Electrons at fillings 1/4, 3/8 and 4/7 of the n = 1 Landau level, with softened Coulomb repulsion

Spin-polarized electrons on the infinite plane are confined to the n = 1 Landau level, with ν particles per flux quantum. Lengths are in magnetic lengths ℓ, and energies in e²/ℓ. The Coulomb law is softened over a length 0.8. The pair potential is v(r) = 1/√(r² + 0.64), with transform v̂(k) = 2π exp(−0.8k)/k. The level's form factor is F = 1 − (1/2)x, with x = k². We bound ε, the least interaction energy per particle less the uniform mean field, in this projected model.

Bounds are rounded outwards: lower ones and their terms down, and upper ones (the trial states' energies) up. Gaps and percentages come from the printed numbers.

The guiding centres Rⱼ have a structure factor s = ⟨|Σⱼ exp(ik·Rⱼ)|²⟩/N ≥ 0, averaged over angles and without the mean density's peak. Write x = k² and [f] = ∫s f exp(−x/2) dx. A particle has on average aₘ = 2ν − 2(−1)ᵐ + [Lₘ] ≥ 0 partners of relative angular momentum m, with Laguerre's Lₘ(x). The statistics make aₘ = 0 for even m. Pairs of holes can't be negative in number either, so aₘ ≥ 8 − 4/ν for odd m. With U = (1 − (1/2)x)² v̂/(4π), ε = ε₀ + [U]/2, where ε₀ = −½∫U exp(−x/2) dx = −0.26470, rounded down. Since s ≥ 0, any W ≤ U has [W] ≤ [U]. A certificate is a W whose moment the constraints bound from below. Interval arithmetic proves each inequality for all x > 0.

Those are the pair constraints. For three-fermion operators O, ⟨O†O + OO†⟩ ≥ 0 gives matrix conditions on the same unknowns. T2 is for a pair with odd m and a hole with angular momentum j about it, up to some m + j. Its diagonal is aₘ/4 + [ψ] ≥ 1, where ψ = 2(i!/(i + l)!) xˡ Lᵢ⁽ˡ⁾(x)² exp(−x/2), i = min(m, j) and l = |m − j|. T1 is for three particles, up to some total angular momentum, and starts with 3a₁ + a₃ ≥ 16 − 16/(3ν).

ν = 1/4.
W = 0.0501L₀ + 0.0218L₁ + 0.0264L₂ + 0.0124L₃ + 0.0041L₄ + 0.0009L₅ = 0.1157 − 0.1327x + 0.0972x²/2 − 0.0378x³/6 + 0.0086x⁴/24 − 0.0009x⁵/120 ≤ U

x | 0.5 | 1 | 1.9 | 4 | 6.6 | 10 | 15.5
U | 0.2259 | 0.0562 | 0.0003 | 0.0505 | 0.1318 | 0.2016 | 0.2481
W | 0.0607 | 0.0257 | 0.0003 | 0.0434 | 0.1317 | 0.1820 | 0.2477

So [W] = 0.091 − 0.2314ν + 0.0218a₁ + 0.0124a₃ + 0.0009a₅, and ε ≥ −0.26470 + 0.01657 = −0.24813.

ν = 3/8. Use T2 for m = 1 and j = 2, with ψ = x(2 − x)² exp(−x/2). The optimum with pair constraints alone violates it, with a₁/4 + [ψ] = 0.741.
W = 0.0106L₀ + 0.004L₁ + 0.0065L₂ + 0.0011L₃ + 0.016ψ = 0.0222 − 0.0203x + 0.0098x²/2 − 0.0011x³/6 + 0.016ψ ≤ U

x | 0.5 | 1 | 1.9 | 4 | 7.1 | 10 | 14.3
U | 0.2259 | 0.0562 | 0.0003 | 0.0505 | 0.1448 | 0.2016 | 0.2428
W | 0.0273 | 0.0163 | 0.0002 | 0.0423 | 0.1443 | 0.1949 | 0.2250

So [W] = 0.04 − 0.0444ν + 0.0011a₃ + 0.016(a₁/4 + [ψ] − 1), and ε ≥ −0.26470 + 0.01167 = −0.25303.

ν = 4/7. Use T2 for m = 1 and j = 2, with ψ = x(2 − x)² exp(−x/2). The optimum with pair constraints alone violates it, with a₁/4 + [ψ] = 0.775.
W = 0.0148L₀ + 0.008025L₁ + 0.0074L₂ + 0.0012L₃ + 0.0177ψ = 0.031425 − 0.026425x + 0.011x²/2 − 0.0012x³/6 + 0.0177ψ ≤ U

x | 0.5 | 1 | 1.8 | 4 | 7.2 | 10 | 14.3
U | 0.2259 | 0.0562 | 0.0013 | 0.0505 | 0.1472 | 0.2016 | 0.2428
W | 0.0351 | 0.0210 | 0.0010 | 0.0393 | 0.1458 | 0.1935 | 0.2235

So [W] ≥ 0.01573 + 0.0177(a₁/4 + [ψ] − 1) + 0.0012(3a₁ + a₃ − 20/3), and ε ≥ −0.26470 + 0.00786 = −0.25684.

Upper bounds come from Hartree–Fock states. Uniform occupation gives νε₀, and each density wave adds its direct energy less its exchange.

State | ν = 1/4 | ν = 3/8 | ν = 4/7
uniform occupation | −0.0661 | −0.0992 | −0.1512
stripes | −0.2052 (period 5.4) | −0.2213 (period 5.1) | −0.2358 (period 5.1)
triangular Wigner crystal | −0.2271 | −0.2286 | −0.2381 (of holes)
triangular crystal of 2-particle bubbles | −0.2067 | −0.2295 | −0.2409 (of holes)
triangular crystal of 3-particle bubbles | −0.1669 | −0.2145 | −0.2345 (of holes)

Optimized lower bounds follow, first from the pair constraints up to a given m, and last with one group of them left out.

Constraints | ν = 1/4 | ν = 3/8 | ν = 4/7 | Time
s ≥ 0 alone | −0.2647 | −0.2647 | −0.2647 | –
m ≤ 1 | −0.2647 | −0.2647 | −0.2647 | 0.05 s
m ≤ 3 | −0.2509 | −0.2549 | −0.2585 | 0.08 s
m ≤ 5 | −0.2481 | −0.2545 | −0.2583 | 0.06 s
m ≤ 7 | −0.2481 | −0.2541 | −0.2582 | 0.06 s
m ≤ 11 | −0.2478 | −0.2541 | −0.2581 | 0.09 s
m ≤ 15 | −0.2475 | −0.2540 | −0.2581 | 0.2 s
m ≤ 19 | −0.2475 | −0.2540 | −0.2581 | 0.1 s
pairs and T1 to 15 | −0.2475 | −0.2537 | −0.2563 | 0.2 s
pairs and T2 to 4 | −0.2475 | −0.2529 | −0.2566 | 0.1 s
pairs and T2 to 10 | −0.2462 | −0.2495 | −0.2543 | 0.5 s
pairs and T1 to 15 and T2 to 16 | −0.2430 | −0.2468 | −0.2525 | 1.7 s
m ≤ 19 without the statistics' zeros | −0.2478 | −0.2543 | −0.2582 | –
m ≤ 19 without aₘ ≥ 0 | −0.2549 | −0.2565 | −0.2581 | –
m ≤ 19 without hole pairs | – | – | −0.2590 | –

With gaps relative to the best trial state's gain over uniform occupation:
At ν = 1/4, −0.2430 ≤ ε ≤ −0.2271 (9.9%); T1 and T2 close 22% of the gap that pairs leave.
At ν = 3/8, −0.2468 ≤ ε ≤ −0.2295 (13%); T1 and T2 close 29% of the gap that pairs leave.
At ν = 4/7, −0.2525 ≤ ε ≤ −0.2409 (13%); T1 and T2 close 33% of the gap that pairs leave.

The first amplitudes at the relaxations' optima are uncertified, and 0 means under 0.0005.

m | 1 | 3 | 5 | 7
pseudopotential Vₘ | 0.372 | 0.287 | 0.225 | 0.190
ν = 1/4: aₘ with pair constraints | 0 | 0 | 0.60 | 5.27
with T1 and T2 | 0 | 0 | 2.34 | 0.93
in the best trial state | 0.06 | 0.54 | 1.42 | 1.78
ν = 3/8: aₘ with pair constraints | 0.47 | 0 | 4.80 | 2.18
with T1 and T2 | 0.69 | 0.60 | 2.68 | 1.42
in the best trial state | 1.09 | 0.67 | 1.47 | 1.92
ν = 4/7: aₘ with pair constraints | 1.67 | 1.00 | 4.74 | 2.63
with T1 and T2 | 1.72 | 1.69 | 3.07 | 2.16
in the best trial state | 1.91 | 1.82 | 2.41 | 2.66